One electron in BHe₄¹²⁺, with neighbouring nuclei 0.8 bohr apart

Nuclei of charges 2, 2, 5, 2 and 2 are fixed in that order on a line, 0.8 bohr apart. In atomic units and in the continuum, an electron has h = −∇²/2 − Σ Zₖ/rₖ. Bound its lowest level E.

Final and intermediate bounds are rounded outwards (lower ones down, upper ones up), with their coefficients rounded in the safe direction. Gaps come from the printed bounds.

1. The united atom. With kinetic shares 2/13, 2/13, 5/13, 2/13, 2/13, h is an average of atoms of charge 13, so E ≥ −13²/2 = −84.5.

2. One function on each nucleus. With K = (κ² − ∇²)/2, each 1/rₖ is K/κ on e^(−κrₖ) and at most K/(2κ) on its K-orthogonal complement (Coulomb Sturmians). In K's inner product their normalized overlap is S = (1 + κd)e^(−κd) at distance d. So h's nth level is at least −κ²/2 if Σ Zₖ + λₙ ≤ 2κ, where λₙ is the nth largest eigenvalue of SₖₗZₗ.
At κ = 9.03, S is at most 0.0060 (d = 0.8), 0.0001 (d = 1.6), 0.0001 (d = 2.4) and 0.0001 (d = 3.2), and λ₁ is at most the largest row sum with the weights 0.01, 0.01, 1, 0.01, 0.01:
nuclei 1 and 5: 2 + (0.02·0.0060 + 5·0.0001 + 0.02·0.0001 + 0.02·0.0001)/0.01 ≤ 2.063
nuclei 2 and 4: 2 + (5.02·0.0060 + 0.02·0.0001 + 0.02·0.0001)/0.01 ≤ 5.013
nucleus 3: 5 + 0.04·0.0060 + 0.04·0.0001 ≤ 5.001
As 13 + 5.013 ≤ 2·9.03, E ≥ −9.03²/2 ≥ −40.78.

3. A ball around each nucleus. For any vector field F, −∇² ≥ div F − F². Take F outward, of size Z(1 − x²) with x = r/a, in disjoint balls of radius a, and zero outside. In a ball that leaves the potential −W, with W ≤ Z²(1 − x²)²/2 + 2Zx/a + Σ Zₖ/(dₖ − ax), summed over the other nuclei at distances dₖ. That sum is convex, so it lies below its chord. The resulting quartic is convex for x ≥ 0.6, and below that x² − x⁴/2 ≥ 0.82x². Outside the balls the attraction is harmonic, so it peaks on a surface, where it's below W. Hence E ≥ −max W.
Nuclei 1 and 5, a = 0.32: the chord runs from 2/0.8 + 5/1.6 + 2/2.4 + 2/3.2 ≤ 7.084 to 2/0.48 + 5/1.28 + 2/2.08 + 2/2.88 ≤ 9.729, so
W ≤ 9.084 + 15.15x − 4x² + 2x⁴ ≤ max(9.084 + 0.6·15.15 − 0.36·3.28, 22.234) ≤ 22.24.
Nuclei 2 and 4, a = 0.32: the chord runs from 7/0.8 + 2/1.6 + 2/2.4 ≤ 10.84 to 7/0.48 + 2/1.28 + 2/2.08 ≤ 17.11, so
W ≤ 12.84 + 18.77x − 4x² + 2x⁴ ≤ max(12.84 + 0.6·18.77 − 0.36·3.28, 29.61) = 29.61.
Nucleus 3, a = 0.48: the chord runs from 4/0.8 + 4/1.6 = 7.5 to 4/0.32 + 4/1.12 ≤ 16.08, so
W ≤ 20 + 29.42x − 25x² + 25x⁴/2 ≤ max(20 + 0.6·29.42 − 0.36·20.5, 36.92) = 36.92.
So E ≥ −36.92.

4. A trial state. Put e^(−s) at nucleus 3, with s = 5r. Its kinetic energy is (1/2)·5², and its potential is 5·v(s), with v = 1/s − (1/s + 1)e^(−2s).
Charge 5 at the centre: v = 1.
Charge 4 at distance 0.8: s = 4 and v ≥ 0.24958.
Charge 4 at distance 1.6: s = 8 and v ≥ 0.12499.
So E ≤ (1/2)·5² − 5·(5 + 4·0.24958 + 4·0.12499) ≤ −19.99.

Result: −36.92 ≤ E ≤ −19.99. Relative to the trial state's total binding, 19.99, the gaps are 323% (united atom), 104% (Sturmians) and 84.7% (balls). The nuclei repel by 28/0.8 + 24/1.6 + 8/2.4 + 4/3.2 ≥ 54.58, so the total is at least 17.66, above the −25/2 of separated nuclei.

Second case. Nuclei of charges 2, 2, 5, 2 and 2 are fixed in that order on a line, 1.65 bohr apart.

1. The united atom. As in the last case.

2. A ball around each nucleus.
Nuclei 1 and 5, a = 0.66: the chord runs from 2/1.65 + 5/3.3 + 2/4.95 + 2/6.6 ≤ 3.435 to 2/0.99 + 5/2.64 + 2/4.29 + 2/5.94 ≤ 4.718, so
W ≤ 5.435 + 7.344x − 4x² + 2x⁴ ≤ max(5.435 + 0.6·7.344 − 0.36·3.28, 10.779) ≤ 10.78.
Nuclei 2 and 4, a = 0.66: the chord runs from 7/1.65 + 2/3.3 + 2/4.95 ≤ 5.253 to 7/0.99 + 2/2.64 + 2/4.29 ≤ 8.295, so
W ≤ 7.253 + 9.103x − 4x² + 2x⁴ ≤ max(7.253 + 0.6·9.103 − 0.36·3.28, 14.356) ≤ 14.36.
Nucleus 3, a = 0.99: the chord runs from 4/1.65 + 4/3.3 ≤ 3.637 to 4/0.66 + 4/2.31 ≤ 7.793, so
W ≤ 16.137 + 14.26x − 25x² + 25x⁴/2 ≤ max(16.137 + 14.26²/(4·20.5), 17.897) ≤ 18.62.
So E ≥ −18.62.

3. A trial state. Put e^(−s) at nucleus 3, with s = 5r. Its kinetic energy is (1/2)·5², and its potential is 5·v(s), with v = 1/s − (1/s + 1)e^(−2s).
Charge 5 at the centre: v = 1.
Charge 4 at distance 1.65: s = 8.25 and v ≥ 0.12121.
Charge 4 at distance 3.3: s = 16.5 and v ≥ 0.060606.
So E ≤ (1/2)·5² − 5·(5 + 4·0.12121 + 4·0.060606) ≤ −16.13.

Result: −18.62 ≤ E ≤ −16.13. Relative to the trial state's total binding, 16.13, the gaps are 424% (united atom) and 15.4% (balls). The nuclei repel by 28/1.65 + 24/3.3 + 8/4.95 + 4/6.6 ≥ 26.46, so the total is at least 7.84, above the −25/2 of separated nuclei.

Third case. Nuclei of charges 2, 2, 5, 2 and 2 are fixed in that order on a line, 3 bohr apart.

1. The united atom. As in the last case.

2. A ball around each nucleus.
Nuclei 1 and 5, a = 1.2: the chord runs from 2/3 + 5/6 + 2/9 + 2/12 ≤ 1.889 to 2/1.8 + 5/4.8 + 2/7.8 + 2/10.8 ≤ 2.595, so
W ≤ 3.889 + 4.040x − 4x² + 2x⁴ ≤ max(3.889 + 0.6·4.040 − 0.36·3.28, 5.929) ≤ 5.93.
Nuclei 2 and 4, a = 1.2: the chord runs from 7/3 + 2/6 + 2/9 ≤ 2.889 to 7/1.8 + 2/4.8 + 2/7.8 ≤ 4.562, so
W ≤ 4.889 + 5.007x − 4x² + 2x⁴ ≤ max(4.889 + 0.6·5.007 − 0.36·3.28, 7.896) ≤ 7.90.
Nucleus 3, a = 1.8: the chord runs from 4/3 + 4/6 = 2 to 4/1.2 + 4/4.2 ≤ 4.286, so
W ≤ 14.5 + 7.842x − 25x² + 25x⁴/2 ≤ max(14.5 + 7.842²/(4·20.5), 9.842) ≤ 15.25.
So E ≥ −15.25.

3. A trial state. Put e^(−s) at nucleus 3, with s = 5r. Its kinetic energy is (1/2)·5², and its potential is 5·v(s), with v = 1/s − (1/s + 1)e^(−2s).
Charge 5 at the centre: v = 1.
Charge 4 at distance 3: s = 15 and v ≥ 0.066666.
Charge 4 at distance 6: s = 30 and v ≥ 0.033333.
So E ≤ (1/2)·5² − 5·(5 + 4·0.066666 + 4·0.033333) ≤ −14.49.

Result: −15.25 ≤ E ≤ −14.49. Relative to the trial state's total binding, 14.49, the gaps are 483% (united atom) and 5.2% (balls). The nuclei repel by 28/3 + 24/6 + 8/9 + 4/12 ≥ 14.55, so the total is at least −0.7, above the −25/2 of separated nuclei.